One electron on the bare nuclei of CH₃NOSi (SMILES O=C=N[SiH3])

The 7 nuclei of CH₃NOSi are fixed by this idealized Z-matrix, in bohr and degrees:
O1
C2 O1 2.2
N3 C2 2.2 O1 180
Si4 N3 3.25 C2 160
H5 Si4 2.8 N3 109 C2 −60
H6 Si4 2.8 N3 109 C2 180
H7 Si4 2.8 N3 109 C2 60
One nonrelativistic electron in ℝ³ has H = −½Δ − Σ Zᵢ/rᵢ in atomic units. We enclose the deepest levels of this ion, CH₃NOSi³⁷⁺.

Bounds are rounded outwards (lower ones down, upper ones up). Percentages come from the printed numbers.

Near a nucleus Z, the other 6 attract by Φ + U₁ + U₂ + …, where the multipole Uₗ has the angular mean square (Mₗrˡ)²/(2l+1), so M₁ is the field. Its 1s level should be near e = −Z²/2 − Φ. Distances are shown rounded, but all sums use them unrounded.
O1: Φ = 6/2.2 + 7/4.4 + 14/7.54 + 2×1/8.61 + 1/9.28 ≈ 6.516, so e ≈ −38.516. The fields, 1.2 from C2, 0.36 from N3, 0.25 from Si4, 0.013 from H5 and 2 more, combine to M₁ = 1.88; M₂ = 0.681 and M₃ = 0.279.
N3: Φ = 8/4.4 + 6/2.2 + 14/3.25 + 3×1/4.93 ≈ 9.461, so e ≈ −33.961. The fields, 1.3 from Si4, 1.2 from C2, 0.41 from O1, 0.041 from H5 and 2 more, combine to M₁ = 0.579; M₂ = 1.03 and M₃ = 0.215.
Si4: Φ = 8/7.54 + 6/5.37 + 7/3.25 + 3×1/2.8 ≈ 5.404, so e ≈ −103.404. The fields, 0.66 from N3, 0.21 from C2, 0.14 from O1, 0.13 from H5 and 2 more, combine to M₁ = 0.884; M₂ = 0.213 and M₃ = 0.097.

Cutting space into disjoint balls and their exterior, with Neumann conditions, lowers every level. For a nucleus alone in a ball of radius d, the slopes of hydrogen's regular s and p solutions at Zd give floors, in units of Z²: Si (d = 1) has its first two levels above −0.501×196 and −0.127×196; O (d = 1) has its first two levels above −0.501×64 and −0.159×64; N (d = 0.8) has its first two levels above −0.503×49 and −0.181×49; C (d = 0.7) has no level under −0.522×36; H (d = 0.6) has no level under −2.557. In C2's ball the others attract by at most Σ Z/(distance − 0.7) ≈ 8/1.5 + 7/1.5 + 14/4.67 + 2×1/5.96 + 1/6.40, which rounds up to 13.5. The exterior's potential is harmonic, so it is lowest on some ball's surface. For each ball, here are that attraction, the floors under its first two levels, and the floor under the potential on its surface.
ball | others | first | second | surface
O1 | 9.6 | −41.7 | −19.8 | −17.6
C2 | 13.5 | −32.3 | – | −22.1
N3 | 13.0 | −37.7 | −21.9 | −21.8
Si4 | 7.4 | −105.6 | −32.3 | −21.4
H5 (the worst H) | 10.5 | −13.1 | – | −12.2
So at most 3 levels lie under ρ = −32.3, set by C2's first level, and the ground energy is at least −105.6, against −722 for the united atom. The balls tried give no ρ a full hartree above the 1s levels of C, so those aren't enclosed.

With that count, Temple's lower bound lies about σ²/(−32.3 − e) under the energy of a trial function with variance σ². A plain 1s has σ² ≈ M₁²/Z² + 9M₂²/2Z⁴ + 45M₃²/Z⁶. The factor 1 + Σ Uₗ(1/(lZ²) + r/((l+1)Z)), over l ≤ L, cancels those multipoles and gains about 9M₁²/4Z⁴ + 15M₂²/2Z⁶ + 525M₃²/8Z⁸.
O1: σ² ≈ 1.88²/64 + 0.681²/910 + 0.279²/5825 ≈ 0.056, and with every remainder bounded it is at most 0.056, costing 0.056/6.22 = 0.0090. Polarizing gains 0.0019 + 1.3×10⁻⁵ + 3.0×10⁻⁷, and leaves σ² ≤ 0.00072, 5.3×10⁻⁵, 3.4×10⁻⁵ for L = 1, 2, 3.
N3: σ² ≈ 0.579²/49 + 1.03²/534 + 0.215²/2614 ≈ 0.0088, and with every remainder bounded it is at most 0.0090, costing 0.0090/1.66 = 0.0054. Polarizing gains 0.00031 + 6.8×10⁻⁵ + 5.3×10⁻⁷, and leaves σ² ≤ 0.0021, 3.4×10⁻⁵, 8.6×10⁻⁶ for L = 1, 2, 3.
Si4: σ² ≈ 0.884²/196 + 0.213²/8537 + 0.097²/167323 ≈ 0.0040, and with every remainder bounded it is at most 0.0040, costing 0.0040/71.1 = 5.6×10⁻⁵. Polarizing gains 4.6×10⁻⁵ + 4.5×10⁻⁸ + 4.2×10⁻¹⁰, and leaves σ² ≤ 5.8×10⁻⁶, 7.6×10⁻⁸, 1.6×10⁻⁸ for L = 1, 2, 3.

Lehmann's method treats the 3 functions together: if (H−λ)(H−ρ) is negative on the span of m of them, m levels lie between λ and ρ. Terms between sites are bounded by Cauchy–Schwarz. This and Ritz's upper bounds take 0.3 s of interval arithmetic. The table has each level's enclosure without polarization, its widths before rounding as L grows, and the best enclosure.
level | near | L=0 | widths at L=1, 2, 3 | best | width/Φ
1 | Si4 | [−103.404099, −103.404042] | 8×10⁻⁸, 1×10⁻⁹, 2×10⁻¹⁰ | [−103.404088101, −103.404088100] | 2×10⁻⁸%
2 | O1 | [−38.5250, −38.5159] | 0.0001, 8×10⁻⁶, 5×10⁻⁶ | [−38.517899, −38.517893] | 9×10⁻⁵%
3 | N3 | [−33.9668, −33.9613] | 0.001, 2×10⁻⁵, 5×10⁻⁶ | [−33.961767, −33.961761] | 6×10⁻⁵%

To more digits O1's e is in [−38.5159272, −38.5159271], so level 2 lies between 0.00196 and 0.00198 below it. The balls' −105.6 was 2.1% too low.